The best order of 7 unequal line charges in a linear harmonic trap

7 classical particles move on the x axis: 5 of kind A (charge q = 1, trap energy 0.5x² − 0.1x) and 2 of kind B (charge q = 4, trap energy 2x² − 2x). A pair at distance r adds −qq′ ln r. Find the order in the ground state, and enclose its energy E₀.

Bounds, including the cost of other orders, are rounded outwards (lower ones down, upper ones up), and the closest rival's energy down and its slack up. Percentages come from the printed bounds.

In a fixed order each pair energy is convex in x′ − x, so it lies above its tangent at trial positions, a constant force qq′/r. The particles then decouple. With G the net force on one from the others and the linear term, minimizing kx²/2 − Gx, where k = q, gives E ≥ E_trial − Σ (kx − G)²/(2k) for that whole order. Take AAAAABB at −3.8, −2.9, −2.2, −1.5, −0.7, 0.8, 3.1. For each later particle, a row gives the distance, the pair energy and the force on that particle.
A₁ | 0.9, 0.105, 1.111 | 1.6, −0.47, 0.625 | 2.3, −0.833, 0.435 | 3.1, −1.131, 0.323 | 4.6, −6.104, 0.87 | 6.9, −7.726, 0.58
A₂ | 0.7, 0.357, 1.429 | 1.4, −0.336, 0.714 | 2.2, −0.788, 0.455 | 3.7, −5.233, 1.081 | 6, −7.167, 0.667
A₃ | 0.7, 0.357, 1.429 | 1.5, −0.405, 0.667 | 3, −4.394, 1.333 | 5.3, −6.671, 0.755
A₄ | 0.8, 0.223, 1.25 | 2.3, −3.332, 1.739 | 4.6, −6.104, 0.87
A₅ | 1.5, −1.622, 2.667 | 3.8, −5.34, 1.053
B₆ | 2.3, −13.327, 6.957
particle | G | kx | slack
A₁ | −3.844 | −3.8 | 0.00097
A₂ | −3.135 | −2.9 | 0.028
A₃ | −2.03 | −2.2 | 0.014
A₄ | −1.181 | −1.5 | 0.051
A₅ | −0.925 | −0.7 | 0.025
B₆ | 2.733 | 3.2 | 0.027
B₇ | 12.882 | 12.4 | 0.029
The rows' pair energies sum to −16.159 − 13.167 − 11.113 − 9.213 − 6.962 − 13.327, and the trap adds 29.025. The minimum for AAAAABB is therefore in [−41.10, −40.91].

trial for AAAAABB | lower | upper | gap/(Σ_pairs qq′)
equal spacing 1.2 from −4.6, matched to the equilibrium | −65 | −33 | 48%
equilibrium rounded to 0.1 | −41.10 | −40.91 | 0.29%
equilibrium rounded to 0.01 | −40.95633 | −40.95556 | 0.0012%
equilibrium rounded to 0.001 | −40.9557581 | −40.9557503 | 1.2×10⁻⁵%
Here Σ_pairs qq′ = 66.

The closest rival, AAAABAB, taken at −3.8, −2.9, −2.1, −1.4, 0.1, 1.5, 3.2, has the unbalanced forces −0.002, −0.022, −0.241, 0.131, 0.425, 0.143, −0.434, so it can't go below its energy less its slack, −40.094 − 0.095 = −40.189. Certifying all 21 orders at their equilibria, in interval arithmetic, took 0.03 s. The table has the lowest 14 and the highest two.
rank | order | spacings | E, at least
1 | AAAAABB | 0.88, 0.76, 0.72, 0.72, 1.50, 2.38 | −40.9557518
2 | AAAABAB | 0.89, 0.78, 0.76, 1.52, 1.39, 1.62 | −40.119
3 | AAAABBA | 0.90, 0.78, 0.76, 1.53, 2.30, 1.66 | −39.47
4 | AAABAAB | 0.91, 0.82, 1.57, 1.33, 0.73, 1.58 | −39.13
5 | AAABABA | 0.91, 0.82, 1.58, 1.38, 1.55, 1.66 | −38.55
6 | AABAAAB | 0.95, 1.67, 1.31, 0.68, 0.70, 1.57 | −38.00
7 | AAABBAA | 0.91, 0.82, 1.59, 2.25, 1.47, 0.90 | −37.74
8 | AABAABA | 0.96, 1.67, 1.33, 0.72, 1.51, 1.65 | −37.44
9 | AABABAA | 0.96, 1.68, 1.38, 1.51, 1.46, 0.90 | −36.70
10 | ABAAAAB | 1.88, 1.31, 0.67, 0.66, 0.70, 1.56 | −36.70
11 | ABAAABA | 1.88, 1.33, 0.68, 0.69, 1.50, 1.65 | −36.15
12 | AABBAAA | 0.96, 1.70, 2.24, 1.37, 0.77, 0.87 | −35.80
13 | ABAABAA | 1.89, 1.35, 0.72, 1.47, 1.46, 0.90 | −35.43
14 | BAAAAAB | 1.35, 0.67, 0.64, 0.65, 0.69, 1.56 | −35.11
20 | BABAAAA | 1.44, 1.50, 1.30, 0.71, 0.74, 0.86 | −32.14
21 | BBAAAAA | 2.31, 1.28, 0.67, 0.68, 0.73, 0.86 | −31.09
The first equilibrium's energy is at most −40.9557517. So −40.9557518 ≤ E₀ ≤ −40.9557517, and the ground state is AAAAABB. Any other order costs at least 0.83 more, about 1.3% of Σ_pairs qq′.